The mixture A₂B₂ in a one-dimensional trap, with Gaussian forces

Two bosons A of mass 1 and two bosons B of mass 2 move in ℝ, each with p²/2m + ½mx² (ħ = ω = 1). A pair at distance r has V = 0 for AA, V = −3 exp(−r²) for AB and V = exp(−r²) for BB. E is the ground-state energy.

Bounds, including those on the pairs' levels, are rounded outwards (lower ones down, upper ones up). The gap and percentages come from the printed numbers.

The total mass is 2 + 4 = 6. Post's identity makes H − 1/2 a sum of pair terms ½wp² + ½kr² + V, with k = mm′/6 and w = (m + m′)²/(6mm′). Bazley's projection certifies their levels.
pair | number | k | w | √(wk) | first order | level ≥
AA | 1 | 1/6 | 2/3 | 0.3333 | 0.1667 + 0 | 0.1666
AB | 4 | 1/3 | 3/4 | 0.5000 | 0.2500 − 1.8974 | −2.0415
BB | 1 | 2/3 | 2/3 | 0.66667 | 0.3333 + 0.7071 | 0.9735
So E ≥ 0.5 + 0.1666 − 4 × 2.0415 + 0.9735 = −6.5259.

The internal kinetic energy of A₂ and B₂ can be reshared, since any normalized mix of pᵢ − P/N, pⱼ − P′/N′ and two species' relative momentum is conjugate to r, with P and P′ their total momenta. A share s from N bosons of total mass M gives like pairs w = 4s/M, and n unlike pairs √w = Σ√(s(N − 1)²/Mn) + √((M + M′)²/6MM′n). A gives 0.048 (was 1/3) to AA and 0.952 (was 2/3) to AB; B gives 0.904 (was 1/3) to AB and 0.096 (was 2/3) to BB (0.28 s to optimize).
pair | w, rounded down | √(wk) | first order | level ≥
AA | 0.048 × 2 ≥ 0.096000 | 0.12649 | 0.0632 + 0 | 0.0632
AB | [√(0.952 × 1/8) + √(0.904 × 1/16) + √(3/16)]² ≥ 1.0315 | 0.5864 | 0.2932 − 1.8061 | −1.9013
BB | 0.096 × 1 ≥ 0.096000 | 0.2530 | 0.1265 + 0.8514 | 0.8502
Now E ≥ 0.5 + 0.0632 − 4 × 1.9013 + 0.8502 = −6.1918.

From above take exp(−½Σar²), with a = 0.27 for AA, 1.1 for AB and 0.68 for BB. A pair has ⟨r²⟩ = (1/2)R and ⟨exp(−r²)⟩ = (1 + R)^(−1/2), where R is its resistance in a network of conductances a. Modes within A have stiffness 2 × 0.27 + 2 × 1.1 = 2.74 and within B have stiffness 2 × 1.1 + 2 × 0.68 = 3.56. Energies are rounded up.
pair | R | (1/4)a(1/m + 1/m′) | (1/4)kR | ⟨V⟩ | all such pairs
AA | 2/2.74 ≈ 0.7299 | 0.1350 | 0.0305 | 0 | 0.1655
AB | (1/2)/2.74 + (1/2)/3.56 + 1/4.400 ≈ 0.550204 | 0.4125 | 0.0459 | −2.4094 | −7.8040
BB | 2/3.56 ≈ 0.5618 | 0.1700 | 0.0937 | 0.8002 | 1.0639
With the centre of mass, E ≤ −6.0746.

So −6.1918 ≤ E ≤ −6.0746. The gap 0.1172 is 1.1% of the trial state's Σ|⟨V⟩| = 10.4, and resharing closed 74% of Post's. Gaussians of the unrounded widths overshoot the reshared levels by totals of 0.0002 for AA, 0.0260 for AB and 0.0864 for BB, leaving 0.0046 for the trial state's extra kinetic energy and rounding. Attraction wins, as E is below the free 2. Without the trap this state has internal energy −6.882 or less, so some of the atoms bind by themselves.

Changing only AB gives:
V for AB | A's share to AB | Post | reshared | upper
3 exp(−r²) | 0.85 | 6.403 | 6.500 | 8.400
−1.5 exp(−r²) | 0.9 | −1.676 | −1.517 | −1.440
−6 exp(−r²) | 0.979 | −16.825 | −16.194 | −16.039